Stability against breakup of charges (−3, +2, +2, −1) of masses (3, 1.5, 1.5, 1) in a plane

Four point charges move in a continuous plane, with H = Σ pᵢ²/2mᵢ + Σᵢ<ⱼ qᵢqⱼ/rᵢⱼ and ħ = 1. Particles 1 to 4 have charges −3, +2, +2, −1 and masses 3, 1.5, 1.5, 1. E is the bottom of the spectrum, at zero total momentum, with identical particles symmetric in space. Labels such as 12 name groups of particles. Is there a bound state, and by how much?

All bounds are rounded outwards (lower ones down, upper ones up). Percentages come from the printed numbers and, except the first trial function's, are rounded down.

By the HVZ theorem the continuum starts at the lowest breakup into two fragments. A trial energy proves binding only against lower bounds on those. A fragment with no attraction counts as 0, and a pair with attraction −g/r and ν = 1/mᵢ + 1/mⱼ has −2g²/ν. Triples are bounded below by a verified local energy (Barta) or by their pairs. Upper bounds come from Gaussians or from their own breakups. Rounded outwards:
12, 13: g = 6, ν = 1, energy −72
24, 34: g = 2, ν = 5/3, energy −4.8
123: [−97.362, −96.841], at least 34% below its pair 12
124, 134: [−72.114, −72.000], not shown to be below its pair 12
234: [−4.813, −4.800], not shown to be below its pair 24

The breakups, up to symmetry, are:
fragments | their charges | energy
123 + 4 | +1, −1 | [−97.362, −96.841]
12 + 34 | −1, +1 | −76.8
124 + 3 | −2, +2 | [−72.114, −72.000]
234 + 1 | +3, −3 | [−4.813, −4.800]
14 + 23 | −4, +4 | 0
The lowest is 123 + 4. If the lowest breakup has oppositely charged fragments, their 1/r tail binds them. Here every breakup is of that type. So the system is bound whatever a trial function gives.

A first trial function is exp(−Σ aᵢⱼrᵢⱼ²), with a₁₂ = a₁₃ = 33, a₂₄ = a₃₄ = 0.43 and the rest zero. Its kinetic energy is Σaν ≈ (2 × 33 × 1 + 2 × 0.43 × 5/3) ≈ 67.4. Each ⟨1/r⟩ is √(2π/Ω), where Ω is the pair's resistance in a network of conductances aᵢⱼ: Ω₁₂ = Ω₁₃ = 0.03011, Ω₁₄ = 1.178, Ω₂₃ = 0.05983, Ω₂₄ = Ω₃₄ = 1.178. The potential energy is −12 × 14.45 + 3 × 2.309 + 4 × 10.25 − 4 × 2.309 ≈ −134.7. The total, about −67.3, is 31% short of −97.362.

Sums of such Gaussians, symmetrized and with every aᵢⱼ locally optimized as a random search adds terms, under a growing cap on their widths, give in ball arithmetic the upper bounds U. Margins are relative, and rounded down.
Gaussians | U | margin below −97.362 | below −96.841 (no proof) | seconds
1 | −79.8 | −18.1% | −17.6% | 0.03
3 | −95.4 | −2.02% | −1.49% | 0.08
8 | −97.6 | 0.244% | 0.783% | 0.3
20 | −98.487 | 1.15% | 1.69% | 1.1
60 | −98.664 | 1.33% | 1.88% | 3.0
200 | −98.678 | 1.35% | 1.89% | 12

U first passes −97.362 with eight Gaussians. The system is bound, by at least 1.31. A separate splitting of H into triples gives E ≥ −101.20, so the binding energy is at most 4.36.

In the last trial state (⟨1/r⟩ is rounded so as to raise the energy, and ⟨r⟩ is uncertified):
pairs | qᵢqⱼ | ⟨1/r⟩ | ⟨r⟩ | ⟨r⟩ of the pair alone
12, 13 | −6 | 19.319 | 0.113 | 0.0833
14 | +3 | 3.0896 | 0.577 | –
23 | +4 | 9.6174 | 0.169 | –
24, 34 | −2 | 3.3140 | 0.578 | 0.417